Two atoms in a one-dimensional trap with a point barrier

Atoms A and B of masses 1 and 6 move on a continuous line, each in a harmonic trap with ħ = ω = 1, at whose centre sits a fixed point barrier C. Pairs repel by gδ(x − x′), with g(AB) = 5, g(AC) = 0.5 and g(BC) = 2. E is the lowest level of odd parity.

Bounds are rounded outwards (lower ones down, upper ones up). Gaps come from the printed numbers.

In mass-scaled coordinates this is a plane oscillator, where a pair of reduced mass μ makes a δ line of strength γ = g√μ: 5√(6/7) = 4.6291 for AB, 0.5√1 = 0.50000 for AC and 2√6 = 4.8990 for BC. Each ordering fills a wedge of angle φ, with cos²φ = (6/7) × 1/1² = 6/7 (22.208°) for BAC, cos²φ = (6/7) × 6/6² = 1/7 (67.792°) for ABC and φ = 90° for ACB. Free levels are 2, 2, 4, 4, 4, 4, 6, 6, …, and hard cores on all three pairs give 1 + 180°/90.000° in ACB, so 2 ≤ E ≤ 3.

In the free states with (1, 0) and (0, 1) quanta along and across AB, √π V = 4.6291 × [[1, 0], [0, 0]] + 0.50000 × [[6/7, 0.3499], [0.3499, 1/7]] + 4.8990 × [[1/7, −0.3499], [−0.3499, 6/7]] ≈ [[5.758, −1.539], [−1.539, 4.271]], with eigenvalues 3.305 and 6.724, so first order estimates 2 + 3.305/√π = 3.865, beyond even the hard-core value.

Weinstein weakens each line by letting it act on only n Hermite modes. With G their free resolvent, each negative eigenvalue of 1/γ + G(ε) is a level lifted above ε. Take ε = 2.56 and the mode x exp(−x²/2), which leaves 1.06 for the motion across. On one line G = Γ(−0.28)/2Γ(0.22) = −0.5453. Between lines whose directions differ by θ, √π G = Σⱼ C(2j, j) 4⁻ʲ cos²ʲ⁻¹θ (cos²θ − 2j sin²θ)/(2j + 2 − ε):
AB and AC, θ = 22.208°: √(6/7) × [−1/0.56 + (2/7)/1.44 + (9/98)/3.44 − (135/2744)/7.44 + …], so the whole series gives G = −0.8518
AB and BC, θ = 67.792°: √(1/7) × [−1/0.56 − (11/14)/1.44 − (69/392)/3.44 − (25/784)/5.44 − 0.00535/7.44 + …], so G = −0.5095
AC and BC, θ = 180° − 90.000°: G = 0 at a right angle.
On AB, AC and BC, 1/γ + G = [[0.2160 − 0.5453, −0.8518, −0.5095], [−0.8518, 2.0000 − 0.5453, 0], [−0.5095, 0, 0.2041 − 0.5453]], with eigenvalues −1.01, −0.018 and 1.81. Of two free levels under 2.56, none can stay, so E ≥ 2.56. At 2.61, [[−0.238, −0.772, −0.483], [−0.772, 1.546, 0], [−0.483, 0, −0.250]] lifts one of two, too few.

Rayleigh–Ritz with polynomials in each wedge's polar coordinates gives upper bounds. Gaps are relative to the shift from 2, about 0.574.
n | trial functions | lower | upper | gap | time
1 | 6 | 2.56 | 2.71 | 26% | 0.14 s
2 | 18 | 2.5733 | 2.5788 | 0.96% | 0.17 s
4 | 60 | 2.57421 | 2.57449 | 0.049% | 0.23 s
8 | 126 | 2.574394 | 2.574447 | 0.0092% | 0.43 s
16 | 270 | 2.574433 | 2.574445 | 0.0021% | 1.1 s
32 | 432 | 2.5744417 | 2.5744440 | 0.00040% | 3.6 s
So 2.5744417 ≤ E ≤ 2.5744440. Eight modes give 2.233 without AB (whose trial ⟨V⟩ is 0.032), 2.459 without AC (whose trial ⟨V⟩ is 0.087) and 2.028 without BC (whose trial ⟨V⟩ is 0.071).

The same methods enclose the other low levels of this symmetry.
level | free | bounds (lower at n = 8) | all cores hard
second | 2 | [3.309866, 3.309928] | 1 + 180°/67.792° ≈ 3.655 in ABC
third | 4 | [4.285083, 4.285091] | 3 + 180°/90.000° ≈ 5.000 in ACB
fourth | 4 | [4.53414, 4.53430] | 1 + 360°/90.000° ≈ 5.000 in ACB
fifth | 4 | [5.24283, 5.24309] | 3 + 180°/67.792° ≈ 5.655 in ABC
sixth | 4 | [5.537372, 5.537374] | 1 + 360°/67.792° ≈ 6.310 in ABC

Scaling all couplings:
g(AB), g(AC), g(BC) | lower at n = 16 | upper
0.5, 0.05, 0.2 | 2.1528852 | 2.1528854
2.5, 0.25, 1 | 2.4370716 | 2.4370755
10, 1, 4 | 2.697220 | 2.697241
50, 5, 20 | 2.899305 | 2.899329